Ground-state bootstrap of coupled anharmonic modes

On the whole of ℝ², with ħ = 1, H = ½(p_x² + p_y²) + V and
  V = 0.5x² + x⁴ + 0.5y² + 0.5y⁴ + 0.25x²y² − x³y + 0.5xy².
Bound the ground energy E₀ on both sides.

Bounds, including derived ones, are rounded outwards (lower ones down, upper ones up). Widths, growth factors and percentages come from the printed numbers, and keep two significant digits.

The partial derivatives of V are
  V_x = 4x³ − 3x²y + 0.5xy² + 0.5y² + x
  V_y = −x³ + 0.5x²y + 2y³ + xy + y
Stationarity, ⟨[H, O]⟩ = 0, gives
  O = xp_x: ⟨p_x²⟩ = 4⟨x⁴⟩ − 3⟨x³y⟩ + 0.5⟨x²y²⟩ + 0.5⟨xy²⟩ + ⟨x²⟩
  O = yp_y: ⟨p_y²⟩ = −⟨x³y⟩ + 0.5⟨x²y²⟩ + 2⟨y⁴⟩ + ⟨xy²⟩ + ⟨y²⟩
  O = p_x: 4⟨x³⟩ − 3⟨x²y⟩ + 0.5⟨xy²⟩ + 0.5⟨y²⟩ + ⟨x⟩ = 0
  O = p_y: −⟨x³⟩ + 0.5⟨x²y⟩ + 2⟨y³⟩ + ⟨xy⟩ + ⟨y⟩ = 0
So E₀ = ⟨ε⟩, with ε = 3x⁴ − 3x³y + 0.75x²y² + 1.5y⁴ + 1.25xy² + x² + y².

Every state has ⟨O†O⟩ ≥ 0, and the ground state also has ⟨O†[H, O]⟩ ≥ 0, as O cannot lower its energy. For O = ∂_x + W, with a polynomial W, these are ⟨P⟩ ≥ 0 and ⟨N⟩ ≥ 0, where
  P = xV_x + W² − W_x, N = ½V_xx − 2WV_x + 0.5|∇W|², and likewise in the other variables.

From below:
  O = ∂_x + 1.5x − 0.1y − 0.1x² + 0.3y²: P₁ = 4.01x⁴ − 3x³y + 0.44x²y² + 0.09y⁴ − 0.3x³ + 0.02x²y + 1.4xy² − 0.06y³ + 3.25x² − 0.3xy + 0.01y² + 0.2x − 1.5
  O = ∂_y − 0.1x + 1.3y: P₂ = −x³y + 0.5x²y² + 2y⁴ + xy² + 0.01x² − 0.26xy + 2.69y² − 1.3
  ε − 0.5P₁ − 0.5P₂ = 0.995x⁴ − x³y + 0.28x²y² + 0.455y⁴ + 0.15x³ − 0.01x²y + 0.05xy² + 0.03y³ − 0.63x² + 0.28xy − 0.35y² − 0.1x + 1.4
This equals 1.19 + vᵀGv, where the positive pivots of G's Gaussian elimination show that it is a sum of squares:
  v = (y², xy, x², y, x, 1), G = [0.455, 0, −0.01, 0.015, 0.042, −0.19; 0, 0.3, −0.5, −0.017, −0.014, 0.15; −0.01, −0.5, 0.995, 0.009, 0.075, −0.33; 0.015, −0.017, 0.009, 0.03, −0.01, 0; 0.042, −0.014, 0.075, −0.01, 0.03, −0.05; −0.19, 0.15, −0.33, 0, −0.05, 0.21], pivots ≈ 0.46, 0.30, 0.16, 0.026, 0.0070, 0.0095
Hence E₀ ≥ 1.19.

From above:
  O = ∂_x + 2.6x: N₃ = −20.8x⁴ + 15.6x³y − 2.6x²y² − 2.6xy² + 0.8x² − 3xy + 0.25y² + 3.88
  O = ∂_y + 2.1y: N₄ = 4.2x³y − 2.1x²y² − 8.4y⁴ − 4.2xy² + 0.25x² − 1.2y² + 0.5x + 2.705
  −ε − 0.21N₃ − 0.26N₄ − 0.03V_x − 0.01V_y = 1.368x⁴ − 1.368x³y + 0.342x²y² + 0.684y⁴ − 0.11x³ + 0.085x²y + 0.373xy² − 0.02y³ − 1.233x² + 0.62xy − 0.7555y² − 0.16x − 0.01y − 1.5181
This equals −2.06 + vᵀGv:
  v = (y², xy, x², y, x, 1), G = [0.684, 0, −0.007, −0.01, 0.189, −0.383; 0, 0.356, −0.684, −0.0025, 0.0249, 0.319; −0.007, −0.684, 1.368, 0.0176, −0.055, −0.647; −0.01, −0.0025, 0.0176, 0.0105, −0.009, −0.005; 0.189, 0.0249, −0.055, −0.009, 0.061, −0.08; −0.383, 0.319, −0.647, −0.005, −0.08, 0.5419], pivots ≈ 0.68, 0.36, 0.054, 0.0073, 0.0034, 0.015
Hence E₀ ≤ 2.06.

Give weight 1 to x and y and weight 2 to each momentum. Both conditions, for all O up to a total weight, and stationarity, for products of two such O, form a semidefinite program in the moments. Its least and greatest ⟨H⟩ bound E₀, and its duals are checked exactly. The width between the bounds is relative to the zero-point energy, E₀ − min V ≈ 1.50.

constraints | free moments | lower | upper | width | seconds
⟨V⟩ with position moments only | 14 | −0.0001 | none | — | 0.01
weight 2, without ⟨O†[H, O]⟩ ≥ 0 | 11 | 1.23 | none | — | 0.02
weight 2 (8 operators) | 17 | 1.23 | 2.00 | 0.51 | 0.04
weight 3 (16 operators) | 35 | 1.4989 | 1.527 | 0.019 | 0.1
weight 4 (30 operators) | 52 | 1.501129 | 1.50146 | 2.2×10⁻⁴ | 0.5
weight 5 (50 operators) | 85 | 1.50114000 | 1.50114034 | 2.3×10⁻⁷ | 3

Trial states give E₀ ≤ 1.517 (Hartree product) and E₀ ≤ 1.50114003 (44 oscillator states a variable). The bootstrap's upper bound passes the first at weight 4.

With constraints left out at weight 4, each bound's distance from the opposite end of the best interval, [1.50114000, 1.50114003], grows by the factor in brackets:

restriction | lower | upper
momenta appear in no product | 1.4948 (×570) | 1.96 (×1400)
⟨O†[H, O]⟩ ≥ 0 only to weight 3, stationarity kept | 1.4990 (×190) | 1.526 (×78)
⟨O†O⟩ only to weight 3 | 1.4993 (×170) | 1.5080 (×21)
no O of weight 4 acts on x | 1.4998 (×120) | 1.518 (×53)
no O of weight 4 acts on y | 1.50035 (×72) | 1.513 (×37)

The same constraints bound other means. The further columns are uncertified.

mean of | certified at weight 4 | a loose optimum at weight 2, without ⟨O†[H, O]⟩ ≥ 0 | Hartree product state
x | [−0.04489, −0.04460] | −0.042 | −0.041
y | [−0.02038, −0.02018] | −0.021 | −0.010
x² | [0.26352, 0.26393] | 0.34 | 0.25
y² | [0.30890, 0.30924] | 0.39 | 0.30
xy | [0.03245, 0.03263] | 0.032 | 0.00042
x⁴ | [0.19368, 0.19387] | 0.15 | 0.18
p_x² | [0.98255, 0.98297] | 0.75 | 1.00

The covariance of x and y is in [0.03153, 0.03173], so they are correlated. A Gaussian with variances 0.25 and 0.3, centred at (−0.04, −0.01), gives E₀ ≤ 1.5301, above the best upper bound by 1.9% of the zero-point energy. The harmonic approximation min V + ½Σω, with min V ≈ 0 and ω ≈ 1, 1, gives 1, which is provably too low.